20 particles with the logarithmic repulsion −ln r in a periodic 2D cell

20 identical classical particles lie in a periodic cell of area 20, which is a 60° rhombus. They and their images interact by v(r) = −ln r, in a uniform neutralizing background. Enclose e₀, the least value of the energy per particle e.

Bounds, including those on the frustration, are rounded outwards (lower ones down, upper ones up). Gaps come from the printed bounds.

The edges are 4.806, 4.806, and the wave exp(2πik·x) with indices (n₁ n₂) has k² = q/17.321, where q = n₁² + n₂² − n₁n₂. Take Ewald's split v = s + w with s = ½E₁(πr²), and let a hat denote the Fourier transform. Then e = b + ½ Σ s(r) + ½ Σ m ŵ(k). The first sum is over a particle's partners and images, averaged over particles, and the second over k ≠ 0, with m = |Σ exp(2πik·x)|²/400. The constant is b = [−ŝ(0) − w(0)]/2 = −0.680486. Both sums are nonnegative, so e₀ ≥ −0.6805.

A Bravais lattice fits if its reciprocal basis has integer indices with determinant ±20. The best found are:
basis | q | first three r (partners) | ½ Σ s | ½ Σ m ŵ | e, at most
(4 0) (1 5) | 16, 21 | 0.961 (2), 1.101 (2), 1.201 (2) | 0.01078 | 0.01356 | −0.65614
(4 4) (3 −2) | 16, 19 | 0.961 (2), 1.047 (2), 1.338 (2) | 0.011449 | 0.014465 | −0.65457
(1 4) (5 0) | 13, 25 | 0.866 (2), 1.201 (2), 1.271 (2) | 0.01657 | 0.02187 | −0.6420
(2 4) (6 2) | 12, 28 | 0.832 (2), 1.271 (4), 1.665 (2) | 0.02026 | 0.02730 | −0.6329
The best of 304 numerical descents is lower by 0.00092. A particle's nearest partners average 0.1 at 0.92, 0.2 at 0.94, 0.2 at 0.97, 1.8 at 1.00–1.04, 0.9 at 1.05–1.06 and 1.3 at 1.08–1.11, and its verified energy gives e₀ ≤ −0.65706.

Following Delsarte and Yudin, move a function g(x) = Σ g_k cos(2πk·x)/20 from the first sum to the second. Both stay nonnegative if g lies below s summed over images and g_k ≥ −ŵ(k), and the bound rises by [g₀ − g(0)]/2. Linear programs find g, and Taylor bounds on boxes prove the inequality. Gaps are relative to the 0.0234 between b and the upper bound. Unused waves have g_k = 0, so their ½ Σ m ŵ is dropped, which is listed for the best trial on the same scale. The relaxed (dual) optimum can give an unused wave an impossible m ≤ −0.002, and the first with k² < 5.5 is named.
q up to | waves | lower bound | gap | dropped | violated | seconds
4 | 18 | −0.6780 | 89% | 55% | m(3 2) = −0.27 | 0.05
9 | 36 | −0.6730 | 68% | 53% | m(4 2) = −0.11 | 0.1
19 | 72 | −0.6690 | 51% | 3.6% | m(5 5) = −0.20 | 0.1
37 | 138 | −0.66056 | 15% | under 0.1% | m(7 5) = −0.15 | 0.2
57 | 210 | −0.66029 | 14% | under 0.1% | m(9 5) = −0.0090 | 0.3
84 | 312 | −0.66028 | 14% | under 0.1% | m(11 6) = −0.028 | 0.1
So −0.66028 ≤ e₀ ≤ −0.65706.

Some waves of the best certificate, with m averaged over those related by symmetry (uncertified; 0 means zero within the solvers' tolerance):
indices | number | q | k | ŵ | ŵ + g_k | m, relaxed | m, trial
(1 1) | 6 | 1 | 0.240 | 2.30 | 2.30 | 0 | 2×10⁻⁶
(2 1) | 6 | 3 | 0.416 | 0.533 | 0.522 | 0 | 0.0001
(2 2) | 6 | 4 | 0.481 | 0.334 | 0.320 | 0 | 2×10⁻⁶
(3 2) | 12 | 7 | 0.636 | 0.111 | 0.0940 | 0 | 0.00087
(3 3) | 6 | 9 | 0.721 | 0.0599 | 0.0427 | 0 | 2×10⁻⁶
(4 2) | 6 | 12 | 0.832 | 0.0261 | 0.0136 | 0 | 0.0024
(4 3) | 12 | 13 | 0.866 | 0.0201 | 0.00785 | 0 | 0.0023
(4 4) | 6 | 16 | 0.961 | 0.00946 | 0.00065 | 0 | 0.066
(5 3) | 12 | 19 | 1.047 | 0.00462 | 0 | 0.24 | 0.33
(5 4) | 12 | 21 | 1.101 | 0.00291 | 0 | 0.26 | 0.025
(5 5) | 6 | 25 | 1.201 | 0.00118 | 0.00093 | 0 | 0.0011
(6 3) | 6 | 27 | 1.249 | 0.000762 | 6.9×10⁻⁵ | 0 | 0.090
(6 4) | 12 | 28 | 1.271 | 0.000613 | 0.00061 | 0 | 0.029
Over all waves, and from unrounded values, the trial's ½ Σ (ŵ + g_k) m is 52% of the gap, with 15% from (3 2), and its pairs' s − g is the rest.

The infinite triangular crystal has e = −0.660559. This cell provably frustrates it, by between 0.00027 and 0.0035 per particle.